Lower bounds from smaller clusters, for charges (+4, −2, −1, −1) of masses (∞, 5, 3, 1) in a plane

Four point charges move in a continuous plane, with H = Σ pᵢ²/2mᵢ + Σᵢ<ⱼ qᵢqⱼ/rᵢⱼ and ħ = 1. Particles 1 to 4 have charges +4, −2, −1, −1 and masses ∞, 5, 3, 1. E is the bottom of the spectrum. Labels such as 12 name groups of particles. Bound E by splitting H.

Bounds are rounded outwards (lower ones down, upper ones up). Gaps, and percentages of them, come from the printed numbers.

If H is split into pieces, E is at least the sum of their ground energies. An attraction −g/r with kinetic energy νk²/2, where the momentum k is conjugate to the separation, has the ground energy −2g²/ν. An isolated pair has ν = 1/mᵢ + 1/mⱼ:
attracting pairs | g | ν | energy alone
12 | 8 | 0.2 | −640
13 | 4 | 1/3 | −96
14 | 4 | 1 | −32

Drop the repulsions (23, 24, 34) and divide each particle's kinetic energy equally among its attractions. Rounded down, the pairs get ν₁₂ = 0.2; ν₁₃ = 1/3; ν₁₄ = 1, so E ≥ −2[64/0.2 + 16/(1/3) + 16/1] = −768.0. Letting each k mix in the other particles' momenta was found to gain under 2%.

A triple can also keep part of a repulsion. Each takes a positive part of the kinetic form, which fixes its three ν (rounded here, with their shares of the isolated values; the rest of each is spent in triples that lack that pair). Its energy is at least inf (hφ)/φ for its Hamiltonian h and any φ > 0 (Barta). Here log φ is a polynomial of 255 terms in compactified distances, and Bernstein expansions verify the infimum. With optimized shares:
123: potential −6.32/r₁₂ − 3.6/r₁₃ + 2/r₂₃, with ν₁₂ = 0.1579 (79%), ν₁₃ = 0.2822 (85%), ν₂₃ = 0.4341 (81%). Its pair 12 alone would have −505.9, and the triple is above −529.57.
124: potential −1.68/r₁₂ − 2.24/r₁₄ + 2/r₂₄, with ν₁₂ = 0.04214 (21%), ν₁₄ = 0.24268 (24%), ν₂₄ = 0.26454 (22%). Its pair 12 alone would have −134.0, and the triple is above −135.00.
134: potential −0.4/r₁₃ − 1.76/r₁₄ + 1/r₃₄, with ν₁₃ = 0.05096 (15%), ν₁₄ = 0.75618 (76%), ν₃₄ = 0.78075 (59%). Its pair 14 alone would have −8.19, and the triple is above −8.32.
So E ≥ −529.57 − 135.00 − 8.32 ≥ −672.9.

From above, 200 correlated Gaussians give E ≤ −670.4, in ball arithmetic. Relative to that energy:
pieces | E ≥ | gap | seconds
pairs, equal shares | −768.0 | 15% | –
triples | −672.9 | 0.37% | 76
Thus −672.9 ≤ E ≤ −670.4, from the row for triples. Triples close 97% of the gap that pairs leave.

The rest is uncertified. The triples' own trial energies add up to −670.3, so all of their gap could come from bounding them, and not from the splitting. With the repulsions dropped, the best triples would give about −768. In the Gaussian state the repulsion is 50.2 (23), 9.76 (24) and 4.34 (34), or 66% of the pairs' gap of 97.6. Each triple's mean in that state exceeds its bound. The last column is the loss, relative to |E|, of the best splitting without that triple and its copies.
triple | mean | excess, over all copies | loss without it
123 | −528.00 | 1.57 | 10%
124 | −134.41 | 0.59 | 2.8%
134 | −8.04 | 0.28 | 0.85%

The relaxations' optimal ⟨1/r⟩, beside the Gaussian state's:
pairs | coupling | triples' optimum | Gaussians
12 | −8 | 160 | 159
13 | −4 | 28 | 28.0
14 | −4 | 5.3 | 4.94
23 | +2 | 25 | 25.1
24 | +2 | 5.1 | 4.88
34 | +1 | 4.3 | 4.34